Intermediate Hamiltonians for a cored Dehnen halo

In the continuum in three dimensions, H = −½∇² + V(r) (ħ = 1, unit mass), with V(r) = −15(1 + 2r)/(1 + r)². Bound the lowest level E with ℓ = 0 and with ℓ = 1, by splitting off a solvable Coulomb Hamiltonian H₀ and projecting the rest on N functions. Errors, in brackets, are relative to the binding energy.

Bounds are rounded outwards (lower ones down, upper ones up), and the Sturmians' κ and Z in the safe direction. Errors come from the printed numbers; those marked "under" are worst cases, rounded up.

Write H = H₀ + W with W > 0. By Cauchy–Schwarz, W ≥ Σ|i⟩(B⁻¹)ᵢⱼ⟨j| for any N functions, where Bᵢⱼ = ⟨i|1/W|j⟩. Bazley takes H₀'s lowest eigenstates, so the levels are bounded below by those of an N×N matrix, but capped at the first level of H₀ that is left out. Ritz's upper bound uses ⟨i|W|j⟩ in place of B⁻¹. Integrals and eigenvalues are enclosed in interval arithmetic, and errors are measured from the middle of a validated node count's interval. The tables give that matrix's lowest eigenvalue, the cap, and the resulting bounds.

For ℓ = 0, −10.6525038 < E < −10.6525037, and the next level is between −7.693 and −7.692. The base potential −30/r leaves W = 15(2 + 3r)/(r(1 + r)²). H₀'s levels begin −450, −112.5 and −50, and its first two reduced radial functions are r e^(−30r) and (1 − 15r)r e^(−15r). In the first, ⟨1/W⟩ ≈ 0.001724241, whose inverse 579.965 replaces ⟨W⟩ ≈ 885.043. For N = 2, with normalized functions, B ≈ [[0.00172424, −0.000679605], [−0.000679605, 0.00751600]] and B⁻¹ ≈ [[601.399, 54.3792], [54.3792, 137.967]].
N | matrix's lowest | cap | lower | Ritz | lower, next level
1 | 130.0 | −112.5 | −113 (961%) | 436 (4190%) | −113 (1370%)
2 | 5.24 | −50 | −50.0 (369%) | 13.7 (229%) | −50.0 (550%)
3 | −8.27 | −225/8 | −28.2 (165%) | −6.8 (36%) | −28.2 (267%)
4 | −10.463 | −18 | −18.0 (69%) | −10.22 (4.1%) | −18.0 (134%)
6 | −10.6759 | −450/49 | −10.676 (0.22%) | −10.637 (0.15%) | −9.19 (19%)
The cap sets the lower bound on E at N = 1, 2, 3 and 4.

Bound Coulomb states are not complete, but the Sturmians Sₙ, which are r e^(−κr) times Laguerre polynomials orthonormal in the weight 1/r, are. With a base −Z/r, they make H₀ + ½κ² diagonal, with entries κ(n + 1) − Z for n = 0, 1, …. Projecting W on Sₙ/r then proves E ≥ −½κ² if that diagonal plus B⁻¹ is positive, and no omitted entry is negative. Any Z ≥ 30 keeps W positive, and Z is taken about as large as the omitted entries allow. The Ritz column uses its own κ, at which −½κ² is its result, with a safety margin of 0.00002%. For N = 1, κ = 15 and Z = 30 give the entries −15 and 0, and B⁻¹ ≈ 28.9930 lifts the first to 14. For N = 2, κ = 10 and Z = 30 give the entries −20, −10 and 0. Then B ≈ [[0.03509735, −0.001301569], [−0.001301569, 0.03699910]], and the sum [[8.52940, 1.00362], [1.00362, 17.0630]] has determinant 140.
N | κ | Z | lower | Sturmian Ritz | time
1 | 15 | 30 | −113 (961%) | −6.8 (36%) | 40 ms
2 | 10 | 30 | −50.0 (369%) | −9.81 (7.9%) | 0.1 s
3 | 7.5 | 30 | −28.2 (165%) | −10.53 (1.1%) | 0.2 s
4 | 6 | 30 | −18.0 (69%) | −10.6454 (0.067%) | 0.3 s
6 | 4.615734767 | 32.3 | −10.65250372 (under 8×10⁻⁷%) | −10.6525014 (0.000022%) | 0.6 s
From below, six Sturmians beat the best result with six bound states.

For ℓ = 1, −8.73323670 < E < −8.73323669, and the next level is between −6.576 and −6.575. With the base −30/r, H₀'s levels begin −112.5, −50 and −225/8, and its first two reduced radial functions are r²e^(−15r) and (1 − 5r)r²e^(−10r). In the first, ⟨1/W⟩ ≈ 0.00615786, whose inverse 162.394 replaces ⟨W⟩ ≈ 210.334. For N = 2, with normalized functions, B ≈ [[0.00615786, −0.00249879], [−0.00249879, 0.0177024]] and B⁻¹ ≈ [[172.261, 24.3156], [24.3156, 59.9218]].
N | matrix's lowest | cap | lower | Ritz | lower, next level
1 | 49.89 | −50 | −50.0 (473%) | 98 (1220%) | −50.0 (660%)
2 | 0.024 | −225/8 | −28.2 (223%) | 4.0 (146%) | −28.2 (329%)
3 | −7.392 | −18 | −18.00 (106%) | −6.61 (24%) | −18.0 (174%)
4 | −8.6439 | −12.5 | −12.50 (43%) | −8.53 (2.3%) | −12.50 (90%)
6 | −8.7333078 | −225/32 | −8.733308 (0.00082%) | −8.733160 (0.00088%) | −7.04 (7.1%)
The cap sets the lower bound on E at N = 1, 2, 3 and 4.

The deeper base −33/r, tuned for N = 6, has the levels −1089/8, −60.5 and −1089/32. In its lowest state, ⟨1/W⟩ ≈ 0.00499631, whose inverse 200.148 replaces ⟨W⟩ ≈ 257.535. For N = 2, with normalized functions, B ≈ [[0.004996314, −0.001979393], [−0.001979393, 0.01400298]] and B⁻¹ ≈ [[212.021, 29.9702], [29.9702, 75.6498]].
N | matrix's lowest | cap | lower | Ritz | lower, next level
1 | 64.02 | −60.5 | −60.5 (593%) | 122 (1500%) | −60.5 (820%)
2 | 2.85 | −1089/32 | −34.1 (290%) | 7.6 (187%) | −34.1 (419%)
3 | −6.638 | −21.78 | −21.8 (150%) | −5.67 (35%) | −21.8 (232%)
4 | −8.504 | −121/8 | −15.13 (73%) | −8.32 (4.7%) | −15.13 (130%)
6 | −8.7332889 | −1089/128 | −8.733289 (0.00060%) | −8.733179 (0.00066%) | −8.51 (29%)
The cap sets the lower bound on E at N = 1, 2, 3 and 4.

With Sturmians, the entries are κ(n + 2) − Z. For N = 1, κ = 10 and Z = 30 give the entries −10 and 0, and B⁻¹ ≈ 27.0575 lifts the first to 17. For N = 2, κ = 7.5 and Z = 30 give the entries −15, −7.5 and 0. Then B ≈ [[0.0382510, −0.00261319], [−0.00261319, 0.0409669]], and the sum [[11.2575, 1.67491], [1.67491, 17.0168]] has determinant 190.
N | κ | Z | lower | Sturmian Ritz | time
1 | 10 | 30 | −50.0 (473%) | −6.23 (29%) | 60 ms
2 | 7.5 | 30 | −28.2 (223%) | −8.16 (6.6%) | 0.2 s
3 | 6 | 30 | −18.00 (106%) | −8.656 (0.88%) | 0.3 s
4 | 5 | 30 | −12.50 (43%) | −8.7294 (0.044%) | 0.4 s
6 | 4.179291016 | 33.4 | −8.733236699 (under 2×10⁻⁷%) | −8.7332349 (0.000021%) | 0.7 s
From below, six Sturmians beat the best result with six bound states.